Handy–Bessis bounds for the well x⁸ + 0.1x⁴

A particle on the whole line has H = p² + V, with V = x⁸ + 0.1x⁴ and ħ = 2m = 1. Bound the lowest level, E₀.

Bounds, including derived ones, are rounded outwards (lower ones down, upper ones up). Widths come from the printed numbers.

The lowest state has no node, so μₜ = ∫xᵗψ dx are the moments of a positive measure. For a test function h, (H − E)h = R with
  R = −h″ + (x⁸ + 0.1x⁴ − E)h.
At E = E₀, ∫Rψ dx = 0. Taking h = xᵗ for even t gives
  μₜ₊₈ + 0.1μₜ₊₄ − Eμₜ − t(t − 1)μₜ₋₂ = 0
With μ₀ = 1, in terms of E, μ₂, μ₄ and μ₆,
  μ₈ = E − 0.1μ₄
  μ₁₀ = 2 + Eμ₂ − 0.1μ₆
  μ₁₂ = −0.1E + 12μ₂ + 0.01μ₄ + Eμ₄
  μ₁₄ = −0.2 − 0.1Eμ₂ + 30μ₄ + 0.01μ₆ + Eμ₆
  μ₁₆ = 0.01E + E² − 1.2μ₂ − 0.001μ₄ − 0.2Eμ₄ + 56μ₆

Their Hankel matrix must be positive. For instance,
  μ₄μ₈ − μ₆² = Eμ₄ − 0.1μ₄² − μ₆² ≥ 0
  μ₆μ₁₀ − μ₈² = −E² + 0.2Eμ₄ + 2μ₆ + Eμ₂μ₆ − 0.01μ₄² − 0.1μ₆² ≥ 0
Where that fails, some h has R > 0, which the integral above forbids at E₀. At E = 0.8,
  h = x⁴ − 7x² + 13
  h″ = 12x² − 14
  R = x¹² − 7x¹⁰ + 13.1x⁸ − 0.7x⁶ + 0.5x⁴ − 6.4x² + 3.6
R is positive, with minimum 0.98 at x ≈ ±0.758. As h > 0 too, the local energy E + R/h exceeds E, and E₀ > 0.8 (Barta).
At E = 1.13,
  h = x⁶ + 2x⁴ − 30x² + 52.5
  h″ = 30x⁴ + 24x² − 60
  R = x¹⁴ + 2x¹² − 29.9x¹⁰ + 52.7x⁸ − 4.13x⁶ − 27.01x⁴ + 9.9x² + 0.675
R is positive, with minimum 0.62 at x ≈ ±0.767. Also h > 0, so E₀ > 1.13.
At E = 1.7,
  h = x⁶ − 14x⁴ + 70x² − 86
  h″ = 30x⁴ − 168x² + 140
  R = x¹⁴ − 14x¹² + 70.1x¹⁰ − 87.4x⁸ + 5.3x⁶ − 14.8x⁴ + 49x² + 6.2
R is positive, with minimum 5.8 at x ≈ ±1.15. Here h changes sign at x ≈ ±1.34. Kept only where h < 0, so that hR < 0, the test function is a trial state of energy below E, so E₀ < 1.7.
At E = 1.34,
  h = x⁸ − 6x⁶ − 10x⁴ + 120x² − 181.4
  h″ = 56x⁶ − 180x⁴ − 120x² + 240
  R = x¹⁶ − 6x¹⁴ − 9.9x¹² + 119.4x¹⁰ − 183.74x⁸ − 35.96x⁶ + 175.26x⁴ − 40.8x² + 3.076
R is positive, with minimum 0.60 at x ≈ ±0.353. Here h changes sign at x ≈ ±1.56, so E₀ < 1.34.
The table has the best bounds found as more moments are used, each with an exactly checked h. Diagonalization guides the search for E. The interval's width is relative to the first excitation energy, E₁ − E₀ ≈ 3.57.

moments up to | largest parity block | E₀ | width | seconds
x⁸ | 3 | ≥ −0.1 | — | 0.04
x¹⁰ | 3 | ≥ −0.1 | — | 0.04
x¹² | 4 | ≥ 0.96 | — | 0.03
x¹⁴ | 4 | [1.16, 1.54] | 0.11 | 0.03
x¹⁶ | 5 | [1.16, 1.32] | 0.045 | 0.03
x²⁰ | 6 | [1.234, 1.273] | 0.011 | 0.04
x²⁴ | 7 | [1.237, 1.2461] | 0.0025 | 0.05
x²⁸ | 8 | [1.24471, 1.2461] | 3.9×10⁻⁴ | 0.06
x³² | 9 | [1.24478, 1.24501] | 6.4×10⁻⁵ | 0.07
x⁴⁰ | 11 | [1.2449399, 1.2449440] | 1.1×10⁻⁶ | 0.1

Any positive factor may multiply both the measure and the test function, which changes the recursion. With moments up to x¹⁴, and factors scaled to the diagonalized state's size:

factor | E₀ | width
exp(−0.4x²) | [1.11, 1.61] | 0.14
exp(−x²) | [0.92, 1.35] | 0.12
exp(−2x²) | [1.11, 1.57] | 0.13
exp(−0.3x⁴) | [0.90, 1.37] | 0.13
exp(−0.7x⁴) | [−76.7, 1.44] | 22
exp(−2x⁴) | ≤ 2.2 | —

None of these factors narrows the interval.

E₀ is concave in the coefficient of x⁸ in V, with slope ⟨x⁸⟩. The same method gives E₀ ≥ 1.2201907 at 0.9 and E₀ ≥ 1.2678248 at 1.1. The chords to E₀ ≤ 1.2449440 at 1 put ⟨x⁸⟩ in [0.228, 0.248], and diagonalization gives 0.238.

Perturbation theory about the oscillator 4x², whose lowest state is exp(−x²), multiplies that state by 1 + h₁ + h₂ + …, with
  h₁ = (2193x² − 1098x⁴ − 560x⁶ − 240x⁸)/7680
  h₂ = (626699304x² + 429021117x⁴ + 195125028x⁶ + 91864668x⁸ + 35044128x¹⁰ + 13142080x¹² + 2803200x¹⁴ + 403200x¹⁶)/825753600
Its partial sums, of the terms as rounded, compare with the best bounds on E₀ as follows.

order | energy term | sum | (sum − nearer bound)/(E₁ − E₀)
0 and 1 | 1829/1280 ≈ 1.429 | 1.429 | 0.052
2 | ≈ −1.518 | −0.089 | −0.37
3 | ≈ 40.332 | 40.243 | 11

Let E* be the lowest level for odd states. With test functions x h,
  R = −h″ − 2x⁻¹h′ + (x⁸ + 0.1x⁴ − E)h
  μₜ₊₈ + 0.1μₜ₊₄ − Eμₜ − t(t + 1)μₜ₋₂ = 0
  μ₈ = E − 0.1μ₄
  μ₁₀ = 6 + Eμ₂ − 0.1μ₆
  μ₁₂ = −0.1E + 20μ₂ + 0.01μ₄ + Eμ₄
At E = 4.6,
  h = x¹⁰ − 13x⁸ + 30x⁶ + 260x⁴ − 1330x² + 1718
  h′ = 10x⁹ − 104x⁷ + 180x⁵ + 1040x³ − 2660x
  h″ = 90x⁸ − 728x⁶ + 900x⁴ + 3120x² − 2660
  R = x¹⁸ − 13x¹⁶ + 30.1x¹⁴ + 258.7x¹² − 1331.6x¹⁰ + 1693.8x⁸ + 665x⁶ − 2284.2x⁴ + 918x² + 77.2
R is positive, with minimum 9.5 at x ≈ ±0.957. Also h > 0, so E* > 4.6.
At E = 4.96,
  h = x⁸ − 2x⁶ − 36x⁴ + 168.5x² − 207.4
  h′ = 8x⁷ − 12x⁵ − 144x³ + 337x
  h″ = 56x⁶ − 60x⁴ − 432x² + 337
  R = x¹⁶ − 2x¹⁴ − 35.9x¹² + 168.3x¹⁰ − 215.96x⁸ − 45.23x⁶ + 241.82x⁴ − 115.76x² + 17.704
R is positive, with minimum 2.2 at x ≈ ±0.547. Here h changes sign at x ≈ ±1.68, so E* < 4.96.
Moments up to x⁴⁰ put E* in [4.8137614, 4.813776], and E* − E₀ in [3.5688174, 3.5688361].